A spin-6 Bose gas with collision energies 7, 1, 0, 5, 7, 6, 1: bounds for all particle numbers

N bosons of spin f = 6 share one spatial mode, so each has 13 states. With n_F the number of pairs of total spin F = 0, 2, 4, 6, 8, 10, 12,
H = 7 n₀ + n₂ + 5 n₆ + 7 n₈ + 6 n₁₀ + n₁₂.
Bound the ground-state energy E_N for every N, and the energy per pair e = lim 2E_N/N².

After allowing for any numerical error, bounds are rounded outwards (lower ones down, upper ones up), and the certificate's constant and x_F terms down. Gaps and percentages come from the printed numbers, and pair fractions are rounded to sum to 1.

The energy per pair is linear in the fractions x_F of pairs with each F, and any condensate bounds it from above. In one Zeeman state the x_F are squared Clebsch–Gordan coefficients, and the energies are about 1 for |6⟩, 3.391 for |5⟩, 4.289 for |4⟩, 4.122 for |3⟩, 3.129 for |2⟩, 2.990 for |1⟩ and 3.403 for |0⟩. The lowest has x = (0, 0, 0, 0, 0, 0, 1). Among all superpositions of two Zeeman states, the following have the two lowest interior minima. The state √p |2⟩ + √(1 − p) |0⟩ has at most 3.12875 p² + 3.40305 (1 − p)² + 2.62603 p(1 − p), which is at most 2.2847 at p = 0.535. The state √p |3⟩ + √(1 − p) |1⟩ has at most 4.12242 p² + 2.98982 (1 − p)² + 2.70227 p(1 − p), which is at most 2.3810 at p = 0.372. A search over all 13 amplitudes finds nothing below the best of these, so e ≤ 1.0000, with x ≈ (0, 0, 0, 0, 0, 0, 1.000).

For k = 1, …, 12, the rank-k multipole's square, N + 2 Σ R_k(F) n_F with the 6j symbol R_k(F) = 13{6 6 F; 6 6 k}, isn't negative. So G_k = Σ R_k(F) x_F ≥ −1/(N − 1), which tends to 0. Minimizing over the x_F under such conditions bounds e from below. Start from e ≥ 0 at x₄ = 1, and each time impose the violated one that gains most. Only the closest runners-up are named, and bounds come from the unrounded minima.
1. G₆ = (14212 x₀ − 1938 x₂ − 3800 x₄ + 5253 x₆ − 4710 x₈ + 5797 x₁₀ + 484 x₁₂)/14212 is −0.267 there. Imposing G₆ ≥ 0 gives e ≥ 0.8870, at x₄ ≈ 0.113 and x₁₂ ≈ 0.887. In its place, G₄ (which was −0.37) would give 0.5023, G₁ (which was −0.76) would give 0.4705 and G₉ (which was −0.35) would give 0.4137.
2. G₉ = (−9044 x₀ + 4522 x₂ − 3192 x₄ + 1505 x₆ + 2762 x₈ + 349 x₁₀ + 4 x₁₂)/9044 is −0.0395 there. Imposing G₉ ≥ 0 gives e ≥ 0.9189, at x₂ ≈ 0.056, x₄ ≈ 0.081 and x₁₂ ≈ 0.863. In its place, G₁₀ (which was −0.0037) would give 0.8987.
3. G₁₀ = (624036 x₀ − 222870 x₂ − 20976 x₄ + 254541 x₆ + 77694 x₈ + 4981 x₁₀ + 36 x₁₂)/624036 is −0.023 there. Imposing G₁₀ ≥ 0 gives e ≥ 0.9986, at x₂ ≈ 0.00004, x₄ ≈ 0.00131 and x₁₂ ≈ 0.99865.
All 12 now hold. As Σ x_F = 1,
7 x₀ + x₂ + 5 x₆ + 7 x₈ + 6 x₁₀ + x₁₂ ≥ 0.99864 + 2.497 G₉ + 3.492 G₁₀ + 5.00636 x₀ + 2.16146 x₆ + 4.80402 x₈ + 4.87713 x₁₀,
so for every N, 0.99864 N(N − 1) − 5.989 N ≤ 2E_N ≤ N(N − 1). This certificate is rounded.

Unrounded, the best condensate has, for k ≤ 8, G₁ ≈ 0.86, G₂ ≈ 0.63, G₃ ≈ 0.39, G₄ ≈ 0.21, G₅ ≈ 0.092, G₆ ≈ 0.034, G₇ ≈ 0.010, G₈ ≈ 0.0024. Its excess of 0.00136 over 0.99864 comes from the certificate's terms (multiplier times value in the unrounded state), led by 2.497·0.000442 for G₉ (81%) and 3.492·5.77×10⁻⁵ for G₁₀ (15%). The other 4% is rounding.

Any q of the bosons have at least the q-particle ground energy, so that energy per pair also bounds e. It can be taken for the plain H, or after subtracting the best multiples of the G_k.
q | levels | e ≥, plain | e ≥, with G_k | gap | time
2 | 7 | 0.0000 | 0.9986 | 0.050% | 1 ms
3 | 25 | 0.7331 | 0.9996 | 0.014% | 0.1 s
4 | 86 | 0.9285 | 0.9999 | 0.0036% | 0.1 s
6 | 676 | 0.9999 | 0.9999 | 0.0036% | 0.5 s
Gaps are shares of 347/91 − 1.0000, the gain over the mean pair energy. So 0.9999 ≤ e ≤ 1.0000, with the lower bound from the row q = 4, whose own certificate isn't printed.

At finite N, the bounds on E_N are:
N | ≥ (same certificate) | ≥ (linear program at this N) | ≤ (diagonalization) | ≤ (condensate)
4 | −6.0 | 1.5 | 5.6 | 6.0
5 | −5.0 | 3.1 | 10.0 | 10.0
6 | −3.0 | 5.7 | 15.0 | 15.0
8 | 4.0 | 13.3 | 28.0 | 28.0
9 | 9.0 | 18.7 | 36.0 | 36.0